Squares of differential operators for a quartic dispersion

(a) On the line, with p = −i d/dx, let H = p⁴ − (1/2)px²p + x⁴ + x². Enclose E₀, the infimum of ⟨H⟩.
(b) As in (a), with H = p⁴ − (1/2)px²p + x⁴ + 4x².
(c) As in (a), with H = p⁴ − (1/2)px²p + x⁴ + 6x².

Bounds are rounded outwards (lower ones down, upper ones up). Gaps and percentages come from the rounded numbers as printed.

(a) H is real, so take ψ real. Products are reduced by parts: ∫fψψ′ = −½∫f′ψ², ∫fψ′ψ″ = −½∫f′ψ′² and ∫fψψ″ = ∫(½f″ψ² − fψ′²).

The squares
  ‖ψ″ + (1/4)x²ψ + (1/2)ψ‖² = ⟨p⁴ − (1/2)px²p − p² + (1/16)x⁴ + (1/4)x² + 3/4⟩
  (15/16)‖x²ψ − (7/15)ψ‖² = ⟨(15/16)x⁴ − (7/8)x² + 49/240⟩
  ‖ψ′ + (5/4)xψ‖² = ⟨p² + (25/16)x² − 5/4⟩
  (1/16)‖xψ‖² = ⟨(1/16)x²⟩
add up to ⟨H − 71/240⟩, so E₀ ≥ 71/240 > 0.295.

Mixing xψ′ into the squares does better:
  ‖ψ″ + x²ψ + (61/50)xψ′ + (7/10)ψ‖² = ⟨p⁴ − (1279/2500)px²p − (131/50)p² + x⁴ − (113/50)x² + 409/250⟩
  (29/2500)‖xψ′ + (15/29)ψ‖² = ⟨(29/2500)px²p − 21/7250⟩
  (131/50)‖ψ′ + (146/131)xψ‖² = ⟨(131/50)p² + (10658/3275)x² − 73/25⟩
  (37/6550)‖xψ‖² = ⟨(37/6550)x²⟩
These add up to ⟨H − 933/725⟩, so E₀ ≥ 933/725 > 1.286.

The state e^(−x²/2) has ⟨p⁴⟩ = 3/4, ⟨px²p⟩ = 3/4, ⟨x⁴⟩ = 3/4 and ⟨x²⟩ = 1/2, so E₀ ≤ 3/4 − 3/8 + 3/4 + 1/2 = 13/8 = 1.625.

The state (1 − x²/6)e^(−x²/3) has ⟨p⁴⟩ = 131/153, ⟨px²p⟩ = 59/68, ⟨x⁴⟩ = 171/272 and ⟨x²⟩ = 31/68, so E₀ ≤ 131/153 − 59/136 + 171/272 + 31/68 = 217/144 < 1.507.

So 1.286 ≤ E₀ ≤ 1.507, a gap of 13% of the height above the least value of H's Weyl symbol (1.68). Numerically (uncertified) E₀ ≈ 1.4345. On the same scale the lower bounds 0.295 and 1.286 miss it by 68% and 8.8%, and the upper bounds 1.625 and 1.507 by 11% and 4.3%.

(b) The squares
  ‖ψ″ + (1/4)x²ψ + (4/5)ψ‖² = ⟨p⁴ − (1/2)px²p − (8/5)p² + (1/16)x⁴ + (2/5)x² + 57/50⟩
  (15/16)‖x²ψ − (32/75)ψ‖² = ⟨(15/16)x⁴ − (4/5)x² + 64/375⟩
  (8/5)‖ψ′ + (13/8)xψ‖² = ⟨(8/5)p² + (169/40)x² − 13/5⟩
  (7/40)‖xψ‖² = ⟨(7/40)x²⟩
add up to ⟨H − 967/750⟩, so E₀ ≥ 967/750 > 1.28.

Mixing xψ′ into the squares does better:
  ‖ψ″ + x²ψ + (6/5)xψ′ + (19/20)ψ‖² = ⟨p⁴ − (14/25)px²p − (31/10)p² + x⁴ − (17/10)x² + 141/80⟩
  (3/50)‖xψ′ + (1/6)ψ‖² = ⟨(3/50)px²p − 1/120⟩
  (31/10)‖ψ′ + (42/31)xψ‖² = ⟨(31/10)p² + (882/155)x² − 21/5⟩
  (3/310)‖xψ‖² = ⟨(3/310)x²⟩
These add up to ⟨H − 587/240⟩, so E₀ ≥ 587/240 > 2.44.

The state e^(−2x²/3) has ⟨p⁴⟩ = 4/3, ⟨px²p⟩ = 3/4, ⟨x⁴⟩ = 27/64 and ⟨x²⟩ = 3/8, so E₀ ≤ 4/3 − 3/8 + 27/64 + 3/2 = 553/192 < 2.89.

The state (1 − x²/5)e^(−2x²/5) has ⟨p⁴⟩ = 524/425, ⟨px²p⟩ = 59/68, ⟨x⁴⟩ = 475/1088 and ⟨x²⟩ = 155/408, so E₀ ≤ 524/425 − 59/136 + 475/1088 + 155/102 < 2.76.

So 2.44 ≤ E₀ ≤ 2.76, a gap of 11% of the height above the least value of H's Weyl symbol (2.96). Numerically (uncertified) E₀ ≈ 2.707. On the same scale the lower bounds 1.28 and 2.44 miss it by 48% and 9.0%, and the upper bounds 2.89 and 2.76 by 6.2% and 1.8%.

(c) The squares
  ‖ψ″ + (1/4)x²ψ + (3/4)ψ‖² = ⟨p⁴ − (1/2)px²p − (3/2)p² + (1/16)x⁴ + (3/8)x² + 17/16⟩
  (15/16)‖x²ψ − (1/5)ψ‖² = ⟨(15/16)x⁴ − (3/8)x² + 3/80⟩
  (3/2)‖ψ′ + 2xψ‖² = ⟨(3/2)p² + 6x² − 3⟩
add up to ⟨H − 19/10⟩, so E₀ ≥ 19/10 = 1.9.

Mixing xψ′ into the squares does better:
  ‖ψ″ + x²ψ + (61/50)xψ′ + (26/25)ψ‖² = ⟨p⁴ − (1279/2500)px²p − (33/10)p² + x⁴ − (79/50)x² + 1133/625⟩
  (29/2500)‖xψ′ + (28/29)ψ‖² = ⟨(29/2500)px²p − 7/18125⟩
  (33/10)‖ψ′ + (50/33)xψ‖² = ⟨(33/10)p² + (250/33)x² − 5⟩
  (7/1650)‖xψ‖² = ⟨(7/1650)x²⟩
These add up to ⟨H − 2311/725⟩, so E₀ ≥ 2311/725 > 3.18.

The state e^(−3x²/4) has ⟨p⁴⟩ = 27/16, ⟨px²p⟩ = 3/4, ⟨x⁴⟩ = 1/3 and ⟨x²⟩ = 1/3, so E₀ ≤ 27/16 − 3/8 + 1/3 + 2 = 175/48 < 3.65.

The state (1 − x²/6)e^(−x²/2) has ⟨p⁴⟩ = 235/164, ⟨px²p⟩ = 131/164, ⟨x⁴⟩ = 59/164 and ⟨x²⟩ = 29/82, so E₀ ≤ 235/164 − 131/328 + 59/164 + 87/41 = 1153/328 < 3.52.

So 3.18 ≤ E₀ ≤ 3.52, a gap of 9.2% of the height above the least value of H's Weyl symbol (3.70). Numerically (uncertified) E₀ ≈ 3.448. On the same scale the lower bounds 1.90 and 3.18 miss it by 42% and 7.2%, and the upper bounds 3.65 and 3.52 by 5.5% and 1.9%.